Electron capture from hydrogen (n = 1) into P¹⁴⁺ (n = 10)

An electron in ℝ³ has H = −½Δ − 15/r_A − 1/r_B in atomic units, with A and B fixed R apart. In ξ = (r_A+r_B)/R and η = (r_B−r_A)/R, the level 10mσ of PH¹⁵⁺ has axial angular momentum m = 0, no node in ξ and 9 nodes in η, and 11nσ has one more in η (the names are those of the united atom). How close do their energies E come for 15 ≤ R ≤ 25?

Bounds are rounded outwards (lower ones down, upper ones up). Percentages and the tables' bounds on the gap come from the printed numbers.

A's n = 10 parabolic state with n₁ = 0, n₂ = 9 has E ≈ −9/8 − 1/R − 9/R² − 86/R³, and B's n = 1 state with n₂ = 0 has E ≈ −1/2 − 15/R. To order 1/R these uncertified curves meet at 14/(5/8) = 22.4, and with all their terms at 21.4. Their combinations have 9 + 0 = 9 or 10 nodes in η.

With E = −2p²/R², 2r_Ar_B(H−E) is the sum of X = −∂(ξ²−1)∂ + p²(ξ²−1) − 16Rξ on ξ > 1 and Y = −∂(1−η²)∂ + p²(1−η²) − 14Rη on |η| < 1. Both levels use X's lowest eigenvalue α, with Y's tenth or eleventh β. Those never coincide, so 10mσ and 11nσ can't cross. As α + β grows with p and vanishes at a level, the level is above a trial energy exactly when α + β > 0 there. On Laguerre and Legendre series, X and Y are diagonal plus a sum of squares. Dropping the squares beyond a cut gives exact floors under α and β, and zeroing the coefficients beyond it gives ceilings.
At R = 21.22 and p = 16.5, 10mσ has α ≤ −317.58 and β ≤ 317.42, so α + β ≤ −0.16, and 11nσ has α ≥ −317.59 and β ≥ 317.62, so α + β ≥ 0.03. In Y, 272.3(1−η²) − 297.1η crests at η = −0.55 with the value 353.3, 35.9 above 10mσ's β ≈ 317.4, so the electron has to tunnel from B to A.

At 21.22, cuts at N Laguerre and L Legendre terms give:
N | L | 10mσ | 11nσ | apart by at least | time
2 | 18 | [−6.35, −1.13] | [−3.91, −0.97] | overlap | 20 ms
2 | 20 | [−3.00, −1.20] | [−2.19, −1.05] | overlap | 20 ms
2 | 23 | [−1.88, −1.20] | [−1.51, −1.14] | overlap | 20 ms
3 | 26 | [−1.238, −1.209] | [−1.212, −1.201] | overlap | 20 ms
3 | 29 | [−1.2126, −1.2105] | [−1.2105, −1.2084] | overlap | 30 ms
4 | 32 | [−1.21077, −1.21074] | [−1.20867, −1.20865] | 0.00207 | 30 ms

From 15 to 25 the two trade places. The last column has each one's probability (uncertified) of being on B's side of the crest in Y's potential.
R | 10mσ | 11nσ | gap ≤ | on B
15 | [−1.51, −1.50] | [−1.29, −1.28] | 0.23 | 0.69, 0.09
21 | [−1.2174, −1.2173] | [−1.2113, −1.2112] | 0.0062 | 0.96, 0.04
21.15 | [−1.2126, −1.2125] | [−1.2098, −1.2097] | 0.0029 | 0.80, 0.20
21.22 | [−1.210747, −1.210746] | [−1.208654, −1.208653] | 0.00210 | 0.45, 0.55
21.3 | [−1.2096, −1.2095] | [−1.2066, −1.2065] | 0.0031 | 0.12, 0.88
21.4 | [−1.2087, −1.2086] | [−1.2034, −1.2033] | 0.0054 | 0.03, 0.97
25 | [−1.189, −1.188] | [−1.102, −1.101] | 0.088 | <0.01, >0.99

A table says nothing between its rows, but the product RE falls as R grows, by the virial theorem. So on a stretch [x, y] the gap is at least (y × 11nσ's floor at y − x × 10mσ's ceiling at x)/y. For instance,
on [23.5, 25], (23.5×1.195 − 25×1.102)/25 ≥ 0.0213;
on [22.56, 23.5], (22.56×1.2 − 23.5×1.141)/23.5 ≥ 0.0110;
on [22.01, 22.56], (22.01×1.204 − 22.56×1.167)/22.56 ≥ 0.00764;
on [21.229, 21.247], (21.229×1.21057 − 21.247×1.20803)/21.247 ≥ 0.00151;
on [21.212, 21.229], (21.212×1.21091 − 21.229×1.20846)/21.229 ≥ 0.00148;
on [21.195, 21.212], (21.195×1.2113 − 21.212×1.20882)/21.212 ≥ 0.00150;
on [17.7, 19.32], (17.7×1.353 − 19.32×1.227)/19.32 ≥ 0.0125;
on [15, 17.7], (15×1.5 − 17.7×1.25)/17.7 ≥ 0.0211.
23 stretches prove a gap of at least 0.00130, 38 stretches (1.8 s) prove 0.00190, and 76 stretches (3.2 s) prove 0.00206. So the least gap is in [0.00206, 0.00210], which fixes it to 1.9%; its top end is 0.42% of hydrogen's n = 1 binding energy.

The slopes of the two series differ by 14/R² − 18/R³ − 258/R⁴ = 0.0280 at R = 21.2. With that, Landau–Zener theory (no bound) gives even odds of capture in one passage at the radial speed π(0.00210)²/(2 ln 2 × 0.0280) = 0.00036.